Blume–Emery–Griffiths model on the square lattice, with J₁, J₂, J₃, K₁, h and D

The infinite square lattice consists of the integer points (x, y), with metric R² = x² + y². Each site has a spin S = 0 or ±1, and H = Σ J SᵢSⱼ + Σ K Sᵢ²Sⱼ² + Σ D Sᵢ² − Σ h Sᵢ, counting each pair once, with couplings labelled by symmetry class.

class | R² | example | pairs per site
1 | 1 | (0,0) to (1,0) | 2
2 | 2 | (0,0) to (1,1) | 2
3 | 4 | (0,0) to (2,0) | 2

Bound the ground-state energy per site, E₀, for (J₁, J₂, J₃, K₁, h, D) = (−6, 4, 1, 6, 26, 7), (3, 1, 1, 1, 20, 2), (5, 5, 2, 2, 27, 8), (5, 2, 1, 4, 10, 9), (3, 1, 1, −3, 19, 3), (4, 1, 2, −1, 21, 3) and (4, 3, 1, −2, 1, 6).

With spatial averages M = ⟨S⟩, Q = ⟨S²⟩, C = ⟨SᵢSⱼ⟩ and X = ⟨Sᵢ²Sⱼ²⟩, the energy per site is E = 2J₁C₁ + 2J₂C₂ + 2J₃C₃ + 2K₁X₁ − hM + DQ. An inequality that holds in every state of a small cluster can be averaged over all the cluster's symmetry images. That makes it a linear constraint on these moments in any configuration, periodic or not. Below, a, b, c, … are the values on a cluster's sites, in order, and brackets give the classes of their pairs. Each step adds a constraint that the last optimum violates, and minimizes E again. The steps were picked from a wider search, with the final certificate known.

For (−6, 4, 1, 6, 26, 7), E = −26M + 7Q − 12C₁ + 8C₂ + 2C₃ + 12X₁. Term by term, E ≥ −48 at the moments (M, Q, C₁, C₂, C₃, X₁) = (1, 0, 1, −1, −1, 0).
On the site a (0,0), the integer N = a has ⟨N⟩ = M and ⟨N²⟩ = Q, so N(N−1) ≥ 0 gives L₁ = −M + Q ≥ 0. It was −1 at the last optimum; now linear programming gives E ≥ −41 at (1, 1, 1, −1, −1, 0).
On (0,0), (1,1) [in class 2], (a+b−1)(a+b−2) ≥ 0 gives L₂ = 1 − 3M + Q + C₂ ≥ 0. It was −2; now E ≥ −25 at (1, 1, 1, 1, −1, 0).
On (0,0), (2,0) [in class 3], (a+b−1)(a+b−2) ≥ 0 gives L₃ = 1 − 3M + Q + C₃ ≥ 0. It was −2; now E ≥ −71/3 at (1/3, 1, 1, −1, −1, 0).
On the sites of L₂, (a+b)(a+b−1) ≥ 0 gives L₄ = −M + Q + C₂ ≥ 0. It was −1/3; now E ≥ −23 at (1/2, 1, 1, −1/2, −1/2, 0).
On (0,0), (1,0) [in class 1], −ab + a²b² ≥ 0 in all 3² states, so L₅ = −C₁ + X₁ ≥ 0. It was −1; now E ≥ −11 at (1/2, 1, 1, −1/2, −1/2, 1).
On the sites of L₂, −a − b + ab ≥ −1 in all 3² states, so L₆ = 1 − 2M + C₂ ≥ 0. It was −1/2; now E ≥ −19/2 at (1/2, 1/2, 1, 0, 0, 1).
On the right triangle a (0,0), b (2,0), c (1,1) [ac, bc in class 2; ab in 3], (a+b+c−1)(a+b+c−2) ≥ 0 gives L₇ = 2 − 9M + 3Q + 4C₂ + 2C₃ ≥ 0. It was −1; now E ≥ −28/3 at (2/3, 2/3, 1, 1/3, 1/3, 1).
On the square a (0,−1), b (−1,0), c (1,0), d (0,1) [ab, ac, bd, cd in 2; ad, bc in 3], N = a+b+c+d has ⟨N⟩ = 4M and ⟨N²⟩ = 4Q + 8C₂ + 4C₃, so (N−2)(N−3) ≥ 0 gives L₈ = 3 − 10M + 2Q + 4C₂ + 2C₃ ≥ 0. It was −1/3; now E ≥ −37/4 at (3/4, 3/4, 1, 1/2, 1/2, 1).
The certificate is E + 37/4 = 5L₁ + (3/2)L₃ + 12L₅ + 7L₆ + (1/4)L₈, in which no term is negative. From above, a search of periodic cells suggests S = 0 at (0,0), (0,3); otherwise S = +1, with periods (2,2), (2,−2) (8-site 2√2×2√2 cell). Per cell SᵢSⱼ sums to 9 over 16, 8 over 16 and 8 over 16 pairs, and the moments are (3/4, 3/4, 9/16, 1/2, 1/2, 9/16), so E₀ = −37/4.
Relative to the ordering energy (a uniformly random configuration’s energy minus this one’s), 10 + 37/4 = 77/4, the gap went 201%, 165%, 82%, 75%, 71%, 9.1%, 1.3%, 0.43%, 0, and dropping one constraint reopens it to 3.9% (L₃), 62% (L₅), 1.3% (L₆) or 0.43% (L₈). Dropping just L₁ costs nothing. The simpler choice of S = 0 where 2x − y ≡ 0 mod 5; otherwise S = +1 (5-site √5×√5 cell) has moments (4/5, 4/5, 3/5, 3/5, 3/5, 3/5), so the certificate's nonzero term is L₈ = 1/5, and it lies (1/4)·(1/5) = 1/20 above the lower bound.

For (3, 1, 1, 1, 20, 2), E = −20M + 2Q + 6C₁ + 2C₂ + 2C₃ + 2X₁. With L₁ to L₈, E ≥ −20 at (1, 1, −1, 1, 1, 0).
On the sites of L₅, (a+b−1)(a+b−2) ≥ 0 gives L₉ = 1 − 3M + Q + C₁ ≥ 0. It was −2; now E ≥ −25/2 at (1/3, 1, −1, 1/12, −1, 0).
On the sites of L₅, (a+b)(a+b−1) ≥ 0 gives L₁₀ = −M + Q + C₁ ≥ 0. It was −1/3; now E ≥ −23/2 at (1/2, 1, −1/2, 1/4, −1/2, 0).
On the sites of L₅, −a² − b² + a²b² ≥ −1 in all 3² states, so L₁₁ = 1 − 2Q + X₁ ≥ 0. It was −1; now E ≥ −19/2 at (1/2, 1, −1/2, 1/4, −1/2, 1).
On (0,0), (1,0), (2,0) [ab, bc in 1; ac in 3], (a+b+c−1)(a+b+c−2) ≥ 0 gives L₁₂ = 2 − 9M + 3Q + 4C₁ + 2C₃ ≥ 0. It was −5/2; now E ≥ −8 at (1/2, 1/2, 0, 0, 1/2, 0).
On a (−1,0), b (0,0), c (1,0), d (0,1) [ab, bc, bd in 1; ad, cd in 2; ac in 3], N = a+b+c+d has ⟨N⟩ = 4M and ⟨N²⟩ = 4Q + 6C₁ + 4C₂ + 2C₃, so (N−2)(N−3) ≥ 0 gives L₁₃ = 3 − 10M + 2Q + 3C₁ + 2C₂ + C₃ ≥ 0. It was −1/2; now E ≥ −23/3 at (2/3, 2/3, 1/3, 1/2, 1/3, 1/3).
The certificate is E + 23/3 = (1/3)L₃ + (1/3)L₅ + 2L₉ + (5/3)L₁₁ + (1/3)L₁₂ + L₁₃. Take S = 0 where x − y ≡ 0 mod 3; otherwise S = +1 (3-site cell). Per cell SᵢSⱼ sums to 2 over 6, 3 over 6 and 2 over 6 pairs, which matches the optimum, so E₀ = −23/3.
Relative to the ordering energy, 20/9 + 23/3 = 89/9, the gap went 125%, 49%, 39%, 19%, 3.4%, 0, and dropping one constraint reopens it to 0.84% (L₃), 6.3% (L₉), 15% (L₁₁), 3.4% (L₁₂) or 3.4% (L₁₃). Dropping just L₅ costs nothing. For general couplings the multipliers are (2J₃ + h − 4J₁ − 3J₂ − 4K₁ − D)/3 on L₃, (4J₂ + 12K₁ − h + 3D)/6 on L₅, (3h − 4J₁ − 14J₂ − 16J₃ − 4K₁ − D)/6 on L₉, (h − 4J₂ − 3D)/6 on L₁₁, (4J₁ + 4J₃ + 4K₁ − h + D)/6 on L₁₂ and J₂ on L₁₃. Varying h alone, the proof holds for 19 ≤ h ≤ 22.

For (5, 5, 2, 2, 27, 8), E = −27M + 8Q + 10C₁ + 10C₂ + 4C₃ + 4X₁. With L₁ to L₁₃, E ≥ −61/6 at (−1/6, 5/6, −1, −1, −1, 2/3).
On the square a (0,0), b (1,0), c (0,1), d (1,1) [ab, ac, bd, cd in 1; ad, bc in 2], N = a+b+c+d has ⟨N⟩ = 4M and ⟨N²⟩ = 4Q + 8C₁ + 4C₂, so (N−1)(N−2) ≥ 0 gives L₁₄ = 1 − 6M + 2Q + 4C₁ + 2C₂ ≥ 0. It was −7/3; now E ≥ −69/10 at (1/30, 1/2, −3/10, −3/10, −1, 0).
On the centred square a (0,−1), b (−1,0), c (0,0), d (1,0), e (0,1) [ac, bc, cd, ce in 1; ab, ad, be, de in 2; ae, bd in 3], N = a+b+c+d+e has ⟨N⟩ = 5M and ⟨N²⟩ = 5Q + 8C₁ + 8C₂ + 4C₃, so (N−1)(N−2) ≥ 0 gives L₁₅ = 2 − 15M + 5Q + 8C₁ + 8C₂ + 4C₃ ≥ 0. It was −24/5; now E ≥ −1691/332 at (161/332, 187/332, 21/166, 23/166, 7/83, 21/166).
On the sites of L₁₅, N = a+b+c+d+e has ⟨N⟩ = 5M and ⟨N²⟩ = 5Q + 8C₁ + 8C₂ + 4C₃, so (N−2)(N−3) ≥ 0 gives L₁₆ = 6 − 25M + 5Q + 8C₁ + 8C₂ + 4C₃ ≥ 0. It was −141/166; now E ≥ −997/205 at (2/5, 104/205, 3/205, 67/410, 2/205, 3/205).
On the sites of L₁₅, N = a+b+2c+d+e has ⟨N⟩ = 6M and ⟨N²⟩ = 8Q + 16C₁ + 8C₂ + 4C₃, so (N−2)(N−3) ≥ 0 gives L₁₇ = 3 − 15M + 4Q + 8C₁ + 4C₂ + 2C₃ ≥ 0. It was −37/205; now E ≥ −24/5 at (2/5, 2/5, 1/10, 1/10, 1/10, 1/10).
The certificate is E + 24/5 = (1/4)L₁ + 4L₅ + L₁₄ + (11/20)L₁₅ + (1/5)L₁₆ + (1/2)L₁₇. Take S = +1 where 2x − y ≡ 0, 1 mod 5; otherwise S = 0 (5-site √5×√5 cell). Per cell SᵢSⱼ sums to 1 over 10, 1 over 10 and 1 over 10 pairs, which matches the optimum, so E₀ = −24/5.
Relative to the ordering energy, 64/9 + 24/5 = 536/45, the gap went 45%, 18%, 2.5%, 0.53%, 0, and dropping one constraint reopens it to 0.21% (L₁), 4.2% (L₅), 3.1% (L₁₄), 9.4% (L₁₅), 0.73% (L₁₆) or 0.53% (L₁₇). As X₁ = 1/10 − (3/8)L₁ + L₅ + (1/40)L₁₅ − (3/20)L₁₆ + (1/4)L₁₇, any configuration within ε of E₀ has 1/10 − (3/2)ε ≤ X₁ ≤ 1/10 + (1/2)ε.

For (5, 2, 1, 4, 10, 9), E = −10M + 9Q + 10C₁ + 4C₂ + 2C₃ + 8X₁. With L₁ to L₁₇, E ≥ −9/2 at (−1, 0, −1, −1, −1/4, 0).
On the sites of L₅, ab + a²b² ≥ 0 in all 3² states, so L₁₈ = C₁ + X₁ ≥ 0. It was −1; now E ≥ −1 at (0, 0, 0, 0, −1/2, 0).
On the sites of L₃, (a+b)(a+b−1) ≥ 0 gives L₁₉ = −M + Q + C₃ ≥ 0. It was −1/2; now E ≥ −1/5 at (1/5, 1/5, 0, 0, 0, 0).
The certificate is E + 1/5 = (5/2)L₁ + (16/5)L₄ + (6/5)L₁₀ + (1/10)L₁₅ + 8L₁₈ + (8/5)L₁₉. Take S = +1 where 2x − y ≡ 0 mod 5; otherwise S = 0 (5-site √5×√5 cell). Per cell SᵢSⱼ sums to 0 over 10, 0 over 10 and 0 over 10 pairs, which matches the optimum, so E₀ = −1/5.
Relative to the ordering energy, 86/9 + 1/5 = 439/45, the gap went 44%, 8.2%, 0, and dropping one constraint reopens it to 8.2% (L₄), 3.1% (L₁₀), 0.51% (L₁₅), 44% (L₁₈) or 8.2% (L₁₉). Dropping just L₁ costs nothing. For general couplings the multipliers are (4K₁ + 3h − 4J₁ − 4J₂ − 4J₃ − D)/2 on L₁, (10J₂ − 4h + 4D)/5 on L₄, (10J₁ − 10K₁ − 4h + 4D)/5 on L₁₀, (h − D)/10 on L₁₅, 2K₁ on L₁₈ and (10J₃ − 2h + 2D)/5 on L₁₉. Varying K₁ alone, the proof holds for 11/4 ≤ K₁ ≤ 23/5.

For (3, 1, 1, −3, 19, 3), E = −19M + 3Q + 6C₁ + 2C₂ + 2C₃ − 6X₁. With L₁ to L₁₉, E ≥ −41/3 at (7/9, 1, 1/3, 13/18, 1/3, 1).
On the sites of L₅, −a − b + a² + b² + ab − a²b² ≥ 0 in all 3² states, so L₂₀ = −2M + 2Q + C₁ − X₁ ≥ 0. It was −2/9; now E ≥ −283/22 at (7/11, 1, 3/11, 17/44, −1/11, 1).
On the sites of L₃, −a − b + ab ≥ −1 in all 3² states, so L₂₁ = 1 − 2M + C₃ ≥ 0. It was −4/11; now E ≥ −62/5 at (3/5, 1, 1/5, 1/5, 1/5, 1).
The certificate is E + 62/5 = (22/15)L₆ + (1/15)L₁₆ + (82/15)L₂₀ + (26/15)L₂₁ + (124/15)(1 − Q) + (8/15)(1 − X₁). Take S = −1 where 2x − y ≡ 0 mod 5; otherwise S = +1 (5-site √5×√5 cell). Per cell SᵢSⱼ sums to 2 over 10, 2 over 10 and 2 over 10 pairs, which matches the optimum, so E₀ = −62/5.
Relative to the ordering energy, −2/3 + 62/5 = 176/15, the gap went 11%, 4.0%, 0, and dropping one constraint reopens it to 0.85% (L₆), 0.52% (L₁₆), 10% (L₂₀) or 4.0% (L₂₁). As M = 3/5 − (8/15)L₆ + (1/15)L₁₆ − (8/15)L₂₀ − (4/15)L₂₁ − (11/15)(1 − Q) + (8/15)(1 − X₁), any configuration within ε of E₀ has 3/5 − (4/11)ε ≤ M ≤ 3/5 + ε.

For (4, 1, 2, −1, 21, 3), E = −21M + 3Q + 8C₁ + 2C₂ + 4C₃ − 2X₁. With L₁ to L₂₁, E ≥ −28/3 at (1/3, 1, −1/3, 1/3, −1/3, 1).
The certificate is E + 28/3 = (4/3)L₁₁ + (1/6)L₁₂ + (1/2)L₁₇ + (10/3)L₂₀ + (8/3)L₂₁ + (7/2)(1 − Q). Take S = −1 where x − y ≡ 0 mod 3; otherwise S = +1 (3-site cell). Per cell SᵢSⱼ sums to −2 over 6, 2 over 6 and −2 over 6 pairs, which matches the optimum, so E₀ = −28/3.
Relative to the ordering energy, 10/9 + 28/3 = 94/9, dropping one constraint reopens the gap to 2.6% (L₁₁), 1.6% (L₁₂), 1.6% (L₁₇), 6.4% (L₂₀) or 6.4% (L₂₁). The simpler choice of S = +1 everywhere has moments (1, 1, 1, 1, 1, 1), so the certificate's nonzero terms are L₁₂ = 2 and L₁₇ = 6, and it lies (1/6)·2 + (1/2)·6 = 10/3 above the lower bound.

For (4, 3, 1, −2, 1, 6), E = −M + 6Q + 8C₁ + 6C₂ + 2C₃ − 4X₁. With L₁ to L₂₁, E ≥ −35/2 at (−1, 0, −1, −1, −1/4, 1).
On the sites of L₅, (a+b)(a+b+1) ≥ 0 gives L₂₂ = M + Q + C₁ ≥ 0. It was −2; now E ≥ −205/23 at (−13/23, 1, −10/23, −1, −1, 1).
On (0,0), (1,0), (0,1) [ab, ac in 1; bc in 2], 2a² + b² + c² + 2ab + 2ac + 2bc − a²b² − a²c² ≥ 0 in all 3³ states, so L₂₃ = 2Q + 2C₁ + C₂ − X₁ ≥ 0. It was −20/23; now E ≥ −17/3 at (−1/3, 1, 0, −1, −1, 1).
On the centred square a (0,−1), b (−1,0), c (0,0), d (1,0), e (0,1), add these lines, whose means follow the arrows:
  4c² + a² + b² + d² + e² → 8Q
  2(ac + bc + cd + ce) → 8C₁
  2(ab + ad + be + de) → 8C₂
  2(ae + bd) → 4C₃
  −(a²c² + b²c² + c²d² + c²e²) → −4X₁
Over 3⁵ states the least sum is 0, so L₂₄ = 2Q + 2C₁ + 2C₂ + C₃ − X₁ ≥ 0. It was −2; now E ≥ −13/6 at (1/6, 1, −5/8, 1/4, −1/4, 1).
On the sites of L₁₄, N = a+b+c+d has ⟨N⟩ = 4M and ⟨N²⟩ = 4Q + 8C₁ + 4C₂, so N(N−1) ≥ 0 gives L₂₅ = −M + Q + 2C₁ + C₂ ≥ 0. It was −1/6; now E ≥ −2 at (0, 1, −7/8, 3/4, −3/4, 1).
The certificate is E + 2 = L₂₃ + 2L₂₄ + L₂₅ + (1 − Q) + (1 − X₁). Take S = −1 where y ≡ 0 mod 2; otherwise S = +1 (2-site cell). Per cell SᵢSⱼ sums to 0 over 4, −4 over 4 and 4 over 4 pairs, and the moments are (0, 1, 0, −1, 1, 1), so E₀ = −2.
Relative to the ordering energy, 20/9 + 2 = 38/9, the gap went 367%, 164%, 87%, 3.9%, 0, and dropping one constraint reopens it to 12% (L₂₃), 87% (L₂₄) or 3.9% (L₂₅). The simpler choice of S = 0 everywhere has moments (0, 0, 0, 0, 0, 0), so the certificate's nonzero terms are 1 − Q = 1 and 1 − X₁ = 1, and it lies 1 + 1 = 2 above the lower bound.

The searches whose results were kept took 0.5 s.